Bound states of a network with ten attractive vertices and two leads

The wires are AB, AH, BC, CD, DE, EF, EG, FJ, GH, GJ, HI, JK of length 1. Half-infinite leads start at H and I. A continuous ψ has the energy ∫ψ′² + Σαψ(vertex)², with α = −2 at A, B, C, D, E, F, G, H, I and K; α = 0 at J. Count the levels λ = −κ² below the continuum, and bound them.

Bounds on λ and κ are rounded outwards (lower ones down, upper ones up), and for the supersolution κ coth κℓ is rounded down and κ/sinh κℓ up. Percentages and factors come from the printed bounds, and are rounded up.

For given vertex values, named after the vertices, the least energy is approached with ψ linear on the wires and nearly constant on the leads:

E² + G² + H² − I² + 3J² − K² − 2AB − 2AH − 2BC − 2CD − 2DE − 2EF − 2EG − 2FJ − 2GH − 2GJ − 2HI − 2JK
= −(I + H)² − (K + J)² + 2(H − A/2 − G/2)² − (1/2)(A + 2B + G)² + 2(B − C/2 + G/2)² − (1/2)(C + 2D − G)² + 2(D − E/2 − G/2)² + (1/2)(E − 2F − 3G)² − 2(F + 3G/2 + J/2)² + (1/2)(G + J)² + 4J².

With five negative squares, there are exactly five negative levels.

Cutting every wire at its midpoint lowers all levels, and forcing ψ = 0 at a vertex's neighbours raises the lowest. Either way, each attractive vertex is left at the centre of a star, whose κ solves one equation.

vertex | cut star | pinned star
A, B, C, D, F | κ[2 tanh(κ/2)] = 2, κ ≤ 1.544 | unbound: Σ1/ℓ = 2 ≥ 2
E, G | κ[3 tanh(κ/2)] = 2, κ ≤ 1.223 | unbound: Σ1/ℓ = 3 ≥ 2
H | κ[1 + 3 tanh(κ/2)] = 2, κ ≤ 0.889 | unbound: Σ1/ℓ = 3 ≥ 2
I | κ[1 + tanh(κ/2)] = 2, κ ≤ 1.279 | κ[1 + coth(κ)] = 2, κ ≥ 0.796
K | κ[tanh(κ/2)] = 2, κ ≤ 2.4 | κ[coth(κ)] = 2, κ ≥ 1.91

So −5.76 ≤ λ₁ ≤ −3.64.

For given vertex values, the least energy plus κ²∫ψ² is a quadratic form. Its matrix Q has the diagonal α + κ×(leads) + Σκ coth κℓ and the off-diagonals −κ/sinh κℓ. At κ = 1.98, (κ coth κℓ, κ/sinh κℓ) is (2.056, 0.558) for ℓ = 1. Rounded down and applied to (1, 1, 1, 1, 1, 1, 1, 1, 1, 2, 20), Q gives

A: 2.112×1 − 0.558×(1 + 1) = 0.996
B: 2.112×1 − 0.558×(1 + 1) = 0.996
C: 2.112×1 − 0.558×(1 + 1) = 0.996
D: 2.112×1 − 0.558×(1 + 1) = 0.996
E: 4.168×1 − 0.558×(1 + 1 + 1) = 2.494
F: 2.112×1 − 0.558×(1 + 2) = 0.438
G: 4.168×1 − 0.558×(1 + 1 + 2) = 1.936
H: 6.148×1 − 0.558×(1 + 1 + 1) = 4.474
I: 2.036×1 − 0.558×1 = 1.478
J: 6.168×2 − 0.558×(1 + 1 + 20) = 0.06
K: 0.056×20 − 0.558×2 = 0.004

Such a positive vector with no negative row (a supersolution) makes Q positive semidefinite, so λ₁ ≥ −3.9204. In general Q has one negative pivot for each level below −κ². Take the pivots from A to K.

At κ = 1.976 they are 2.11, 1.96, 1.95, 1.95, 4.00, 2.03, 4.08, 5.90, 1.98, 5.92, 0.00075, and at 1.975 the negative one is K's −0.00021, so −3.9046 ≤ λ₁ ≤ −3.9006.
At κ = 1.446 they are 1.23, 0.809, 0.589, 0.349, 1.36, 0.849, 2.29, 0.920, 0.497, 0.993, −0.908, and at 1.445 the negative ones are J's −4.2 and K's −0.26, so −2.0910 ≤ λ₂ ≤ −2.0880.
At κ = 1.161 they are 0.827, 0.041, −15.0, 0.870, 1.49, 0.392, 1.32, 1.82, 0.217, −0.910, 0.128, and at 1.16 the negative ones are C's −16, J's −1.2 and K's −0.022, so −1.3480 ≤ λ₃ ≤ −1.3456.
At κ = 1.05 they are 0.686, −0.336, 2.77, 0.433, 0.410, −1.02, 3.18, 2.48, 0.110, −1.03, 0.021, and at 1.049 the negative ones are B's −0.34, F's −1.1, J's −1.2 and K's −0.075, so −1.1025 ≤ λ₄ ≤ −1.1004.
At κ = 0.825 they are 0.434, −1.41, 1.00, −0.364, 3.85, 0.226, 1.25, −1.93, 0.457, −0.971, 0.042, and at 0.824 the negative ones are B's −1.4, D's −0.37, H's −2.0, J's −1.1 and K's −0.041, so −0.6807 ≤ λ₅ ≤ −0.6789.

Against those upper bounds, κ² of the deepest cut stars overstates the binding energies by at most 48%, 15%, 78%, a factor of 2.2 and a factor of 3.6, and the supersolution, with κ set just above the numerical ground state's, overstates the first by at most 0.51%.

With R the inverse of the zero-energy form's matrix, changing one α by −1/Rᵥᵥ makes that form singular, and a level passes through zero.

vertex | α | Rᵥᵥ | the count becomes
A | −2 | 1/4 | 6 for α < −6
B | −2 | 5/4 | 6 for α < −14/5
C | −2 | 1/4 | 6 for α < −6
D | −2 | 5/4 | 6 for α < −14/5
E | −2 | 1/4 | 6 for α < −6
F | −2 | 17/4 | 6 for α < −38/17 ≈ −2.24
G | −2 | 9/4 | 6 for α < −22/9 ≈ −2.44
H | −2 | 5/4 | 6 for α < −14/5
I | −2 | 1/4 | 6 for α < −6
J | 0 | 1/4 | 6 for α < −4
K | −2 | −3/4 | 4 for α ≥ −2/3